The order of levels in a sextic potential in three dimensions

(a) A particle in three dimensions has H = −∇² + V with V = 2r⁶ + 2r⁴ − 9r² (ħ²/2m = 1). Let E(n, ℓ) be the level with n radial nodes and angular momentum ℓ ≥ 0. Place E(1, 0) among the nodeless levels E(0, ℓ).
(b) As in (a), with V = 2r⁶ + 4r⁴ − 9r².
(c) As in (a), with V = 2r⁶ + 9r⁴ − 9r².

Bounds are rounded outwards (lower ones down, upper ones up). Percentages come from the rounded numbers as printed.

(a) Sector ℓ = 0. Here ∇²ψ = ψ″ + 2ψ′/r, with weight r². The harmonic potential V₀ = 9r² has levels eₙ = 3(4n + 3). Since
  V − V₀ + 95/6 = 2r⁶ + 2r⁴ − 18r² + 95/6 = 2r²(r² − 3/2)² + 8(r² − 45/32)² + 5/384 ≥ 0
min–max gives E(1, 0) ≥ 21 − 95/6 = 31/6.

Take φ = e^(−3r²/2) and the orthogonal χ = (r² − 1/2)φ. Matrix elements are taken as (g, Hh) = ∫(g′h′ + Vgh). Averaging over the normalized φ², ⟨rⁿ⁺²⟩/⟨rⁿ⟩ = (n + 3)/6, so ⟨r²⟩ = 1/2, ⟨r⁴⟩ = 5/12, ⟨r⁶⟩ = 35/72, ⟨r⁸⟩ = 35/48 and ⟨r¹⁰⟩ = 385/288. Then
  (φ, Hφ) = ⟨2r⁶ + 2r⁴⟩ = 35/36 + 5/6 = 65/36
  (φ, Hχ) = ⟨2r⁸ + r⁶ − r⁴ − 6r²⟩ = 35/24 + 35/72 − 5/12 − 3 = −53/36
  (χ, Hχ) = ⟨2r¹⁰ − 3r⁶/2 − 23r⁴/2 + 10r²⟩ = 385/144 − 35/48 − 115/24 + 5 = 155/72
  ‖χ‖² = ⟨r⁴ − r² + 1/4⟩ = 5/12 − 1/2 + 1/4 = 1/6
The Ritz values solve (E − 65/36)(E − 155/12) = 2809/216, so E(0, 0) ≤ 265/36 − √((50/9)² + 2809/216) < 0.74 and E(1, 0) ≤ 265/36 + √((50/9)² + 2809/216) < 13.99.

Sector ℓ = 1, where ψ = rf(r) times a harmonic and the weight is r⁴. The state f = e^(−ar²/2) has ⟨rⁿ⁺²⟩/⟨rⁿ⟩ = (n + 5)/(2a), and kinetic energy 5a/2. So ⟨H⟩ = 5a/2 + 315/(4a³) + 35/(2a²) − 45/(2a), which has a minimum near a = 2.81, and a = 3 gives E(0, 1) ≤ 15/2 + 35/12 + 35/18 − 15/2 = 175/36 < 4.87.

Sector ℓ = 3, where ψ = r³f(r) times a harmonic and the weight is r⁸. Here H ≥ inf U with U = V + div W − W² and div W = W′ + 8W/r. For W = 7r³/6 + 5r/3,
  div W = 77r²/6 + 15 and W² = 49r⁶/36 + 35r⁴/9 + 25r²/9
  U = 23r⁶/36 − 17r⁴/9 + 19r²/18 + 15
  U − 115/8 = 23r⁶/36 − 17r⁴/9 + 19r²/18 + 5/8 = (r² − 5/3)²(23r²/36 + 9/40) + 17r⁴/1080 + 5r²/162 ≥ 0
so E(0, 3) ≥ 115/8 > 14.37.

So E(0, 1) < E(1, 0) < E(0, 3), with 5.16 ≤ E(1, 0) ≤ 13.99, a width of 73% of its numerical height above E(0, 0). These bounds don't place E(0, 2). Numerically (uncertified), E(1, 0) ≈ 12.430, E(0, 0) ≈ 0.308, E(0, 1) ≈ 3.935, E(0, 2) ≈ 8.852 and E(0, 3) ≈ 14.781.

(b) Sector ℓ = 0. Here ∇²ψ = ψ″ + 2ψ′/r, with weight r². The harmonic potential V₀ = 9r² has levels eₙ = 3(4n + 3). Since
  V − V₀ + 25/2 = 2r⁶ + 4r⁴ − 18r² + 25/2 = 2r²(r² − 1)² + 8(r² − 5/4)² ≥ 0
min–max gives E(1, 0) ≥ 21 − 25/2 = 17/2.

Take φ = e^(−7r²/4) and the orthogonal χ = (r² − 3/7)φ. Averaging over the normalized φ², ⟨rⁿ⁺²⟩/⟨rⁿ⟩ = (n + 3)/7, so ⟨r²⟩ = 3/7, ⟨r⁴⟩ = 15/49, ⟨r⁶⟩ = 15/49, ⟨r⁸⟩ = 135/343 and ⟨r¹⁰⟩ = 1485/2401. Then
  (φ, Hφ) = ⟨2r⁶ + 4r⁴ + 13r²/4⟩ = 30/49 + 60/49 + 39/28 = 633/196
  (φ, Hχ) = ⟨2r⁸ + 22r⁶/7 + 43r⁴/28 − 235r²/28⟩ = 270/343 + 330/343 + 645/1372 − 705/196 = −135/98
  (χ, Hχ) = ⟨2r¹⁰ + 16r⁸/7 + 37r⁶/196 − 1573r⁴/98 + 2077r²/196⟩ = 2970/2401 + 2160/2401 + 555/9604 − 23595/4802 + 6231/1372 = 8751/4802
  ‖χ‖² = ⟨r⁴ − 6r²/7 + 9/49⟩ = 15/49 − 18/49 + 9/49 = 6/49
The Ritz values solve (E − 633/196)(E − 2917/196) = 6075/392, so E(0, 0) ≤ 1775/196 − √((571/98)² + 6075/392) < 2.03 and E(1, 0) ≤ 1775/196 + √((571/98)² + 6075/392) < 16.09.

Sector ℓ = 1, where ψ = rf(r) times a harmonic and the weight is r⁴. The state f = e^(−ar²/2) has ⟨rⁿ⁺²⟩/⟨rⁿ⟩ = (n + 5)/(2a), and kinetic energy 5a/2. So ⟨H⟩ = 5a/2 + 315/(4a³) + 35/a² − 45/(2a), which has a minimum near a = 3.12, and a = 3 gives E(0, 1) ≤ 15/2 + 35/12 + 35/9 − 15/2 = 245/36 < 6.81.

Sector ℓ = 3, where ψ = r³f(r) times a harmonic and the weight is r⁸. Here H ≥ inf U with U = V + div W − W² and div W = W′ + 8W/r. For W = 5r³/4 + 41r/20,
  div W = 55r²/4 + 369/20 and W² = 25r⁶/16 + 41r⁴/8 + 1681r²/400
  U = 7r⁶/16 − 9r⁴/8 + 219r²/400 + 369/20
  U − 91/5 = 7r⁶/16 − 9r⁴/8 + 219r²/400 + 1/4 = (r² − 7/5)²(7r²/16 + 13/160) + (3/160)(r² − 11/5)² ≥ 0
so E(0, 3) ≥ 91/5 = 18.2.

So E(0, 1) < E(1, 0) < E(0, 3), with 8.50 ≤ E(1, 0) ≤ 16.09, a width of 58% of its numerical height above E(0, 0). These bounds don't place E(0, 2). Numerically (uncertified), E(1, 0) ≈ 14.995, E(0, 0) ≈ 1.802, E(0, 1) ≈ 6.122, E(0, 2) ≈ 11.735 and E(0, 3) ≈ 18.367.

(c) Sector ℓ = 0. Here ∇²ψ = ψ″ + 2ψ′/r, with weight r². The harmonic potential V₀ = 16r² has levels eₙ = 4(4n + 3). Since
  V − V₀ + 113/8 = 2r⁶ + 9r⁴ − 25r² + 113/8 = (r² − 1)²(2r² + 11) + 2(r² − 5/4)² ≥ 0
min–max gives E(1, 0) ≥ 28 − 113/8 = 111/8.

Take φ = e^(−2r²) and the orthogonal χ = (r² − 3/8)φ. Averaging over the normalized φ², ⟨rⁿ⁺²⟩/⟨rⁿ⟩ = (n + 3)/8, so ⟨r²⟩ = 3/8, ⟨r⁴⟩ = 15/64, ⟨r⁶⟩ = 105/512, ⟨r⁸⟩ = 945/4096 and ⟨r¹⁰⟩ = 10395/32768. Then
  (φ, Hφ) = ⟨2r⁶ + 9r⁴ + 7r²⟩ = 105/256 + 135/64 + 21/8 = 1317/256
  (φ, Hχ) = ⟨2r⁸ + 33r⁶/4 + 29r⁴/8 − 85r²/8⟩ = 945/2048 + 3465/2048 + 435/512 − 255/64 = −1005/1024
  (χ, Hχ) = ⟨2r¹⁰ + 15r⁸/2 + 17r⁶/32 − 1279r⁴/64 + 703r²/64⟩ = 10395/16384 + 14175/8192 + 1785/16384 − 19185/4096 + 2109/512 = 15639/8192
  ‖χ‖² = ⟨r⁴ − 3r²/4 + 9/64⟩ = 15/64 − 9/32 + 9/64 = 3/32
The Ritz values solve (E − 1317/256)(E − 5213/256) = 336675/32768, so E(0, 0) ≤ 3265/256 − √((487/64)² + 336675/32768) < 4.50 and E(1, 0) ≤ 3265/256 + √((487/64)² + 336675/32768) < 21.02.

Sector ℓ = 1, where ψ = rf(r) times a harmonic and the weight is r⁴. The state f = e^(−ar²/2) has ⟨rⁿ⁺²⟩/⟨rⁿ⟩ = (n + 5)/(2a), and kinetic energy 5a/2. So ⟨H⟩ = 5a/2 + 315/(4a³) + 315/(4a²) − 45/(2a), which has a minimum near a = 3.78, and a = 4 gives E(0, 1) ≤ 10 + 315/256 + 315/64 − 45/8 = 2695/256 < 10.53.

Sector ℓ = 3, where ψ = r³f(r) times a harmonic and the weight is r⁸. Here H ≥ inf U with U = V + div W − W² and div W = W′ + 8W/r. For W = 4r,
  div W = 36 and W² = 16r²
  U = 2r⁶ + 9r⁴ − 25r² + 36
  U − 175/8 = 2r⁶ + 9r⁴ − 25r² + 113/8 = (r² − 1)²(2r² + 11) + 2(r² − 5/4)² ≥ 0
so E(0, 3) ≥ 175/8 > 21.87.

So E(0, 1) < E(1, 0) < E(0, 3), with 13.87 ≤ E(1, 0) ≤ 21.02, a width of 45% of its numerical height above E(0, 0). These bounds don't place E(0, 2). Numerically (uncertified), E(1, 0) ≈ 20.048, E(0, 0) ≈ 4.282, E(0, 1) ≈ 10.012, E(0, 2) ≈ 17.067 and E(0, 3) ≈ 25.176.